Cutting a C₁₂H₁₀ hydrocarbon with one pentagon and one hexagon into fragments: lower bounds in the Hubbard model

The molecule is C₁₂H₁₀, with the SMILES C=C1C=CC(=C2C=CC=C2)C=C1. Its 12 carbons, numbered in that order, have one π orbital each, and the 13 bonds are 1–2–…–10, 11–12, 2–12, 5–11 and 6–10. The Hamiltonian is H = −t Σ hᵢⱼ + U Σ nᵢ↑nᵢ↓, where hᵢⱼ = Σσ (c†ᵢσ cⱼσ + h.c.) hops along a bond. Here t = 1 and U = 12, so energies are in units of t.

We bound E₀, the lowest energy of this finite lattice model with 12 π electrons, using interacting pieces of at most six atoms.

Bounds are rounded outwards (lower ones down, upper ones up). Gaps and percentages come from the printed numbers.

From above, the best determinant found, which breaks spin symmetry with |n↑ − n↓| up to 0.99, gives −1.987 and a Lanczos vector of spin 0 over 853,776 determinants gives E₀ ≤ −2.772, with a hopping energy of −5.41. For a lower bound, put xᵢ = nᵢ − 1 and qᵢ = xᵢ²/2. Since Σxᵢ = 0, the on-site terms equal 12Σqᵢ, and any multiple μΣxᵢ can be subtracted. If H is cut into pieces, E₀ is at least the sum of their lowest eigenvalues, each taken over all electron numbers N and spins S (Anderson's bound).

Start with the pentagons and hexagons with linking pieces. A linking piece is a bond that those rings miss, with its neighbours if that makes at most six. Each term is shared equally among those of the four pieces that contain it. Here μ = 0.

piece | how many | N, S | energy ≥
−h₁₂ − (1/2)(h₂₃ + h₂,₁₂) + 12q₁ + 6(q₂ + q₃ + q₁₂) | 1 | 4, 1 | −0.5379
−(1/2)(h₂₃ + h₂,₁₂ + h₄₅ + h₅,₁₁) − (h₃₄ + h₁₁,₁₂) + 6(q₂ + q₃ + q₄ + q₅ + q₁₁ + q₁₂) | 1 | 6, 0 | −1.4543
−(1/2)(h₄₅ + h₅,₁₁ + h₆₇ + h₆,₁₀) − h₅₆ + 6(q₄ + q₅ + q₆ + q₇ + q₁₀ + q₁₁) | 1 | 6, 0 | −0.8638
−(1/2)(h₆₇ + h₆,₁₀) − (h₇₈ + h₈₉ + h₉,₁₀) + 6(q₆ + q₇ + q₁₀) + 12(q₈ + q₉) | 1 | 5, 1/2 | −1.0580

So E₀ ≥ −0.5379 − 1.4543 − 0.8638 − 1.0580 = −3.9140. The pieces' ground states disagree: ⟨h₆₇⟩ is 0.22 in {6, 7, 8, 9, 10} but 0.34 in {4, 5, 6, 7, 10, 11} (the symmetry-averaged trial state has 0.28), and ⟨q₃⟩ is 0.006 in {1, 2, 3, 12} but 0.046 in {2, 3, 4, 5, 11, 12} (the trial state has 0.018). Moving a little of a term to the piece where it contributes the higher energy raises the sum.

The next table tunes the shares, then adds a free-electron piece that spans the whole graph (its minimum is −Σ|one-electron levels|), and then lets overlapping pieces trade terms Sᵢ·Sⱼ, xᵢxⱼ and longer hops that cancel in the sum. Each entry has its own tuned μ. A piece that lies inside a larger one is dropped.

pieces | how many | atoms in each | equal | tuned | free piece | trades | gap/hopping energy | seconds
bonds | 13 | 2 | −8.538 | −8.408 | −8.385 | −8.385 | 104% | 1.5
stars (an atom and its neighbours) | 11 | 3–4 | −4.677 | −3.458 | −3.458 | −3.440 | 12% | 5.2
connected triples | 17 | 3 | −5.161 | −4.046 | −4.046 | −4.018 | 23% | 4.3
pentagons and hexagons with linking pieces | 4 | 4–6 | −3.914 | −3.013 | −3.013 | −2.930 | 2.9% | 20
connected sets of four | 24 | 4 | −4.837 | −3.284 | −3.284 | −3.048 | 5.1% | 19
bonds with all their neighbours | 12 | 4–6 | −4.350 | −3.155 | −3.155 | −2.962 | 3.5% | 25

For the pentagons and hexagons with linking pieces, the three steps remove 79%, 0% and 7% of the equal shares' gap.

Here is a whole certificate on the pentagons and hexagons with linking pieces, with the shares from the column “tuned” rounded. Here μ = −0.1. A piece's slack is its mean in the trial state less its bound.

piece | copies | N, S | energy ≥ | slack
−h₁₂ − 0.5(h₂₃ + h₂,₁₂) + 12q₁ + 11.8q₂ + 0.4(q₃ + q₁₂) + 0.1x₁ + 0.05(x₂ + x₃ + x₁₂) | 1 | 4, 1 | −0.468 | 0.033
−0.5(h₂₃ + h₂,₁₂) − (h₃₄ + h₁₁,₁₂) − 0.55(h₄₅ + h₅,₁₁) + 0.2q₂ + 11.6(q₃ + q₁₂) + 11.45(q₄ + q₁₁) + q₅ + 0.05(x₂ + x₃ + x₄ + x₅ + x₁₁ + x₁₂) | 1 | 6, 0 | −1.028 | 0.089
−0.45(h₄₅ + h₅,₁₁) − h₅₆ − 0.4(h₆₇ + h₆,₁₀) + 0.55(q₄ + q₁₁) + 11q₅ + 12.1q₆ + 0.2(q₇ + q₁₀) + 0.05(x₄ + x₅ + x₇ + x₁₀ + x₁₁) + 0.1x₆ | 1 | 6, 0 | −0.585 | 0.111
−0.6(h₆₇ + h₆,₁₀) − (h₇₈ + h₈₉ + h₉,₁₀) − 0.1q₆ + 11.8(q₇ + q₁₀) + 12(q₈ + q₉) + 0.05(x₇ + x₁₀) + 0.1(x₈ + x₉) | 1 | 6, 0 | −0.951 | 0.026

So E₀ ≥ −0.468 − 1.028 − 0.585 − 0.951 = −3.032. The slacks add up to 0.259, which is this certificate's gap up to rounding, and 43% of that lies in the piece on {4, 5, 6, 7, 10, 11}. The best entry in the table of all the cuts gives −2.930 ≤ E₀ ≤ −2.772.